Glauber dynamics of the three-state Potts model on the star lattice 3.12.12

Every site of the star lattice 3.12.12 (each site has 2 triangle bonds and 1 linking bond) has a colour a, b or c. A configuration's weight has a factor 5/2 per triangle bond with equal colours, 1/3 per linking bond with equal colours and 2 per a. At rate 1 each site is redrawn given the rest. Bound the generator's least nonzero decay rate Δ, for all large periodic systems whose sides are multiples of 6 cells.

All bounds and ranges are rounded outwards (lower limits down, upper ones up). The percentage width comes from the printed bounds.

Dobrushin's bound. A one-site difference between two coupled copies heals at rate 1. It spreads to a neighbour no faster than its influence, the total variation by which it changes that neighbour's law. So Δ ≥ 1 − Σ influence. Throughout, outside neighbours are treated as independent, even if shared or adjacent, which only adds cases. A site's law, as one neighbour (the partner) changes, with one row for each value of its odds, up to symmetry:
other neighbours | odds a:b:c without the partner | odds if the partner is a, b, c | influence
triangle bond:
triangle a, linking a | 5:3:3 | 25:6:6, 10:15:6, 10:6:15 | 405/1147
triangle a, linking b | 15:1:3 | 75:2:6, 30:5:6, 30:2:15 | 1035/3901
triangle b, linking a | 4:15:6 | 10:15:6, 8:75:12, 4:15:15 | 225/646
triangle b, linking c | 12:15:2 | 30:15:2, 24:75:4, 12:15:5 | 1980/4841
triangle b, linking b | 12:5:6 | 30:5:6, 24:25:12, 12:5:15 | 117/328
linking bond:
triangle aa | 25:2:2 | 25:6:6, 75:2:6, 75:6:2 | 700/3071
triangle ab | 10:5:2 | 10:15:6, 30:5:6, 30:15:2 | 520/1271
triangle bc | 4:5:5 | 4:15:15, 12:5:15, 12:15:5 | 5/16
triangle bb | 8:25:4 | 8:75:12, 24:25:12, 24:75:4 | 440/1159
With the largest influences rounded up, 1 − (2·0.4091 + 1·0.4092) is about −0.23, so it fails.

Pairs. Minus the generator is a sum H of projectors hₓ = 1 − (conditional average over site x), which commute unless adjacent, so H² ≥ H + Σ{h,h′} over bonds. Also {h,h′} ≥ −c(h + h′), with c the two sites' maximal correlation given the rest. The largest distinct values:
bond | their odds without each other | joint weights | c²
triangle | 5:3:3, 12:15:2 | [[300,150,20], [72,225,12], [72,90,30]] | 0.13770
triangle | 12:5:6, 12:15:2 | [[720,360,48], [120,375,20], [144,180,60]] | 0.12844
triangle | 12:5:6, 12:2:15 | [[360,24,180], [60,25,75], [72,12,225]] | 0.13862
triangle | 12:15:2, 12:15:2 | [[720,360,48], [360,1125,60], [48,60,20]] | 0.16574
linking | 10:5:2, 10:5:2 | [[100,150,60], [150,25,30], [60,30,4]] | 0.1552
linking | 10:5:2, 10:2:5 | [[100,60,150], [150,10,75], [60,12,10]] | 0.1204
linking | 10:5:2, 8:25:4 | [[80,750,120], [120,125,60], [48,150,8]] | 0.1282
linking | 8:25:4, 8:25:4 | [[64,600,96], [600,625,300], [96,300,16]] | 0.1325
So c ≤ 0.4072 on triangle bonds and 0.394 on linking bonds. Then 1 − (2·0.4072 + 1·0.394) is about −0.21, so it fails.

The coefficient of h may depend on the other sites, which h leaves alone. An exact check shows {h,h′} + ah + a′h′ ≥ 0 with these a, listed by the site's odds without its partner, for partner a, b, c:
linking bond: 25:2:2 → 0.2252, 0.2479, 0.2479; 10:5:2 → 0.4098, 0.479, 0.2441; 10:2:5 → 0.4098, 0.2441, 0.479; 8:25:4 → 0.2693, 0.4267, 0.221; 4:5:5 → 0.3065, 0.3745, 0.3745; 8:4:25 → 0.2693, 0.221, 0.4267
triangle bond: 5:3:3 → 0.3802, 0.3272, 0.3272; 15:1:3 → 0.3689, 0.1289, 0.2777; 15:3:1 → 0.3689, 0.2777, 0.1289; 12:5:6 → 0.3777, 0.2795, 0.3531; 12:15:2 → 0.4639, 0.3823, 0.258; 12:2:15 → 0.4639, 0.258, 0.3823; 12:6:5 → 0.3777, 0.3531, 0.2795; 4:15:6 → 0.2487, 0.3582, 0.3396; 4:6:15 → 0.2487, 0.3396, 0.3582
Over its bonds, a site's a add up, for example, to 0.2252 + 2·0.3802 = 0.9856 amid triangle aa, linking a; 0.4098 + 0.3272 + 0.2487 = 0.9857 amid triangle ab, linking a; 0.479 + 0.1289 + 0.3777 = 0.9856 amid triangle ab, linking b; 0.2441 + 0.2777 + 0.4639 = 0.9857 amid triangle ab, linking c; 0.4098 + 0.3272 + 0.2487 = 0.9857 amid triangle ac, linking a; 0.2441 + 0.2777 + 0.4639 = 0.9857 amid triangle ac, linking b; 0.479 + 0.1289 + 0.3777 = 0.9856 amid triangle ac, linking c. The largest possible sum is 0.9857, so Δ ≥ 0.0143.

Clusters. A semidefinite program shares the products in H² among the bonds and the connected sets of k sites, so that each set's Σb{h,h′} + Σah is ≥ 0 for every boundary. Then Δ ≥ 1 − Σa, summed over the sets that contain a site.
k | shapes | boundary cases | Δ ≥ (each a constant) | Δ ≥ (each a depends on the neighbours) | unknowns in the latter | seconds
2 | 2 | 66 | fails (≈ −0.21) | 0.0145 | 45 | 0.1
3 | 2 | 238 | fails (≈ −0.030) | 0.0893 | 139 | 4
Without the positive products of non-neighbours, k = 3 gives 0.0807.

Upper bound. Δ ≤ ⟨H²⟩/⟨H⟩ for any test function. Take Σεₓuₓ, with u = 1, 0, 0 on a, b, c and ε changing sign across linking bonds only. With dₓ = hₓuₓ, the ratio is 1 + 2Σ_bonds Re(ε*ε′)⟨dd′⟩/Σ_sites |ε|²⟨d²⟩. Each average lies between its extremes over all boundary conditions of a surrounding patch:
patch | ⟨d²⟩ | ⟨dd′⟩ triangle | ⟨dd′⟩ linking | Δ ≤
6 sites (0.02 s) | 0.14 to 0.173 | −0.0481 to −0.0379 | 0.036 to 0.0431 | 0.354
10 sites (0.07 s) | 0.149 to 0.163 | −0.0463 to −0.042 | 0.0384 to 0.0417 | 0.250
12 sites (0.3 s) | 0.151 to 0.161 | −0.0452 to −0.043 | 0.0389 to 0.0414 | 0.225
Per cell, the last is 1 + (−12·0.043 − 6·0.0389)/(6·0.161). So 0.0893 ≤ Δ ≤ 0.225, a width of 60% of the upper bound.